Weighted clusters for a compass–Heisenberg-type model on the bond-decorated PtS net, K = (1, 1), J = −0.3

Spins 1/2 with Pauli matrices σ = (X, Y, Z) sit on the infinite PtS net with an extra site on every bond. Its 3D cell has twelve sites (A1, A2, B1, B2, C1 to C8), and C3(−1,0,−1) is C3 shifted by (−1,0,−1) cells. Each cell's 16 bonds form two symmetry classes:
class 1, K₁ = 1: x-bonds A1–C2, A1–C6, A2–C7, A2–C8; y-bonds A1–C1, A1–C5, A2–C3(−1,0,−1), A2–C4 (making four-arm stars)
class 2, K₂ = 1: x-bonds B1–C1, B1–C3, B2–C4, B2–C5(0,−1,0); y-bonds B1–C6(0,−1,0), B1–C8(0,0,1), B2–C2, B2–C7(1,0,0) (making four-arm stars)
H = Σ K σᵞᵢσᵞⱼ + J Σ σᵢ·σⱼ counts each bond once, with J = −0.3. Here γ is the bond's own axis. Bound the ground-state energy per site, e.

Bounds are rounded outwards (lower ones down, upper ones up). Unless stated otherwise, gaps and percentages come from the printed numbers.

Let k₁, k₂ be the means of ⟨σᵞσᵞ⟩ over each class and c₁, c₂ those of ⟨σ·σ⟩ over each class. Then e = (2/3)k₁ + (2/3)k₂ − 0.2 c₁ − 0.2 c₂. A symmetry that permutes the bonds' axes permutes X, Y and Z with them, by a rotation that includes time reversal if the permutation is odd. One bond is diagonal in Bell states, with levels −0.1, −1.3, 0.7, 0.7. Term by term, e ≥ −(4/3) × 1.3 > −1.7334.

Any state bounds e from above. These repeat a unit along the given cell vectors, perhaps with commuting or disjoint gates on top, so that interval arithmetic can evaluate them on the infinite lattice.
optimized unit | repeated by | e ≤
twelve unentangled spins | (1,0,0) (0,1,0) (0,0,1) | −0.6666
twelve spins with 16 commuting gates exp(−iθSᶻSᶻ), one a bond, in local axes | (1,0,0) (0,1,0) (0,0,1) | −0.8512
one 15-site and one 9-site cluster | (1,0,0) (0,2,0) (0,0,1) | −0.8296
one 15-site and one 9-site cluster joined by five 4-site and one 3-site gate | (1,0,0) (0,2,0) (0,0,1) | −0.8616

For Anderson's cluster bound, spread one cell's total couplings, 8 for k₁, 8 for k₂, −2.4 for c₁ and −2.4 for c₂, over the matching terms in a cluster, to make an operator W. Averaged over its symmetry copies, ⟨W⟩ = 12e in the ground state, so e ≥ λ/12 for its lowest eigenvalue λ. The weights can be tuned, and other terms added with weights that cancel over equivalent places, since neither changes that average. These are six of 50 clusters tried with tuned weights, each the best trade-off of bound and simplicity in its size range, except IV, picked as a weaker contrast:
I, C1 with its two neighbours and two further sites: C1, A1, B1, C2, C6(0,−1,0)
II, C1 with its two neighbours and four further sites: C1, A1, B1, C2, C6(0,−1,0), C6, C8(0,0,1)
III, C1 with its two neighbours and six further sites: C1, A1, B1, C2, C6(0,−1,0), C6, C3, C8(0,0,1), C5
IV, B1 with its four neighbours and four further sites: B1, C1, C3, C6(0,−1,0), C8(0,0,1), A1, A1(0,−1,0), A2(0,0,1), A2(1,0,1)
V, C1 with its two neighbours and eight further sites: C1, A1, B1, C2, C6(0,−1,0), C6, C3, C8(0,0,1), C5, B2, A1(0,−1,0)
VI, A1 with its four neighbours and eight further sites: A1, C1, C2, C5, C6, B1, B2, B1(0,1,0), B2(0,1,0), C1(0,1,0), C2(0,1,0), C5(0,−1,0), C6(0,−1,0)

The table has certified lower bounds on e, with the number of free weights in brackets. The gap is from a row's best bound to the best trial state's energy, relative to that energy's magnitude, 0.8616.
cluster | sites | bonds by class | equal weights | tuned weights | added pair terms | added four-site terms | gap | seconds
I | 5 | 2+2 | −1.1225 | −1.0890 (4) | −1.0888 (10) | none free | 26% | <0.1
II | 7 | 3+3 | −0.9919 | −0.9716 (8) | −0.9690 (20) | not run | 12% | 0.1
III | 9 | 4+4 | −0.9124 | −0.9049 (12) | −0.8898 (46) | not run | 3.3% | 2
IV | 9 | 4+4 | −1.0819 | none free | none free | not run | 26% | <0.1
V | 11 | 5+5 | −0.9898 | −0.9006 (16) | −0.8854 (95) | not run | 2.8% | 29
VI | 13 | 4+8 | −0.9917 | −0.9670 (2) | −0.9656 (10) | not run | 12% | 16
On V, tuned weights close 70% of the gap from −0.9898 and added pair terms 12%. The 7 sites of II beat the 9 of IV by 0.1129.

Number the sites of III from 1 to 9. Each row's terms share its weight evenly.
for | terms | equal weight | mean in a ground state of that W | tuned weight
k₁ | 1–2 | 2 | −0.530 | 3.01
k₁ | 2–4 | 2 | −0.652 | 1.74
k₁ | 2–6 | 2 | −0.652 | 1.75
k₁ | 2–9 | 2 | −0.611 | 1.5
k₂ | 1–3 | 2 | −0.530 | 3.01
k₂ | 3–5 | 2 | −0.652 | 1.75
k₂ | 3–7 | 2 | −0.611 | 1.5
k₂ | 3–8 | 2 | −0.652 | 1.74
c₁ | 1–2 | −0.6 | 0.240 | −0.57
c₁ | 2–4 | −0.6 | 0.208 | −0.56
c₁ | 2–6 | −0.6 | 0.208 | −0.58
c₁ | 2–9 | −0.6 | 0.315 | −0.69
c₂ | 1–3 | −0.6 | 0.240 | −0.57
c₂ | 3–5 | −0.6 | 0.208 | −0.57
c₂ | 3–7 | −0.6 | 0.315 | −0.69
c₂ | 3–8 | −0.6 | 0.208 | −0.57
Equal weights let k₂ be −0.652 on 3–8 but −0.530 on the equivalent 1–3. Tuning gives these two terms the weights 1.7 and 3.0, and both means become −0.602 in a mixture of the tuned W's lowest states. With these rounded weights, interval Cholesky factorization proves W ≥ −10.8577, so e ≥ −0.9049.

That optimum still tells apart operators that the lattice makes equivalent. Added terms equalize the sets (a), (b) and (c) in turn, each the best of up to four tried, using five of the 34 further free weights.
set | added terms | mean just before its turn | weight
(a) | Y₁Y₉ | 0.510 | −0.34
(a) | X₄X₆ | 0.622 | 0.34
(b) | X₁X₇ | 0.498 | −0.37
(b) | Y₅Y₈ | 0.623 | 0.37
(c) | X₁X₄ | −0.475 | 0.16
(c) | Y₁Y₄ | −0.485 | 0.04
(c) | X₆X₉ | −0.544 | −0.18
(c) | Y₆Y₉ | −0.530 | −0.02
The 16 earlier weights are now 3.2, 1.66, 1.89, 1.25, 3.14, 1.77, 1.32, 1.77, −0.6, −0.57, −0.41, −0.82, −0.63, −0.49, −0.79, −0.49. With this rounding, W ≥ −10.8087, so e ≥ −0.9008, a gain of 0.0041. With unrounded weights, the three steps bring 38%, 48% and 14% of the gain. The table's −0.8898 comes from a separate certificate, with all 46 free weights tuned to seven decimals.

The best lower bound is the table's entry for V with added pair terms, whose certificate isn't printed. So −0.8854 ≤ e ≤ −0.8616, which is 0.1950 to 0.2188 below the unentangled state's −0.6666. Diagonalizing 12 sites with periods (1,0,0) (0,1,0) (0,0,1) gives an uncertified −0.8896, which the lower bound rules out for the infinite lattice.
uncertified mean | optimum of cluster V | best trial state | difference × coefficient in e
k₁ | −0.5850 | −0.5634 | 0.0144
k₂ | −0.5849 | −0.5632 | 0.0145
c₁ | 0.2634 | 0.2766 | −0.0026
c₂ | 0.2636 | 0.2764 | −0.0026
The last column adds up to 0.0237, which differs from cluster V's gap of 0.0238 owing to rounding.

Retuning cluster V, without added terms, at other values of J gives these bounds, beside its uncertified means:
J | e ≥ | k₁ | k₂ | c₁ | c₂
−0.9 | −1.4042 | −0.27 | −0.27 | 0.87 | 0.87
−0.7 | −1.1796 | −0.32 | −0.32 | 0.81 | 0.81
−0.5 | −0.9845 | −0.49 | −0.49 | 0.49 | 0.49
−0.1 | −0.8456 | −0.62 | −0.62 | 0.12 | 0.12
0.1 | −1.0117 | −0.62 | −0.62 | −1.35 | −1.35
0.5 | −1.7672 | −0.60 | −0.60 | −1.45 | −1.45
Used as a trial state at another J, the original ground state has energy e + ((2/3)c₁ + (2/3)c₂)(J + 0.3), which can't be below that row's bound. Since e ≤ −0.8616, J = −0.1 gives (2/3)c₁ + (2/3)c₂ ≥ (−0.8456 + 0.8616)/0.2 ≥ 0.080 and J = −0.5 gives (2/3)c₁ + (2/3)c₂ ≤ (−0.9845 + 0.8616)/(−0.2) ≤ 0.615.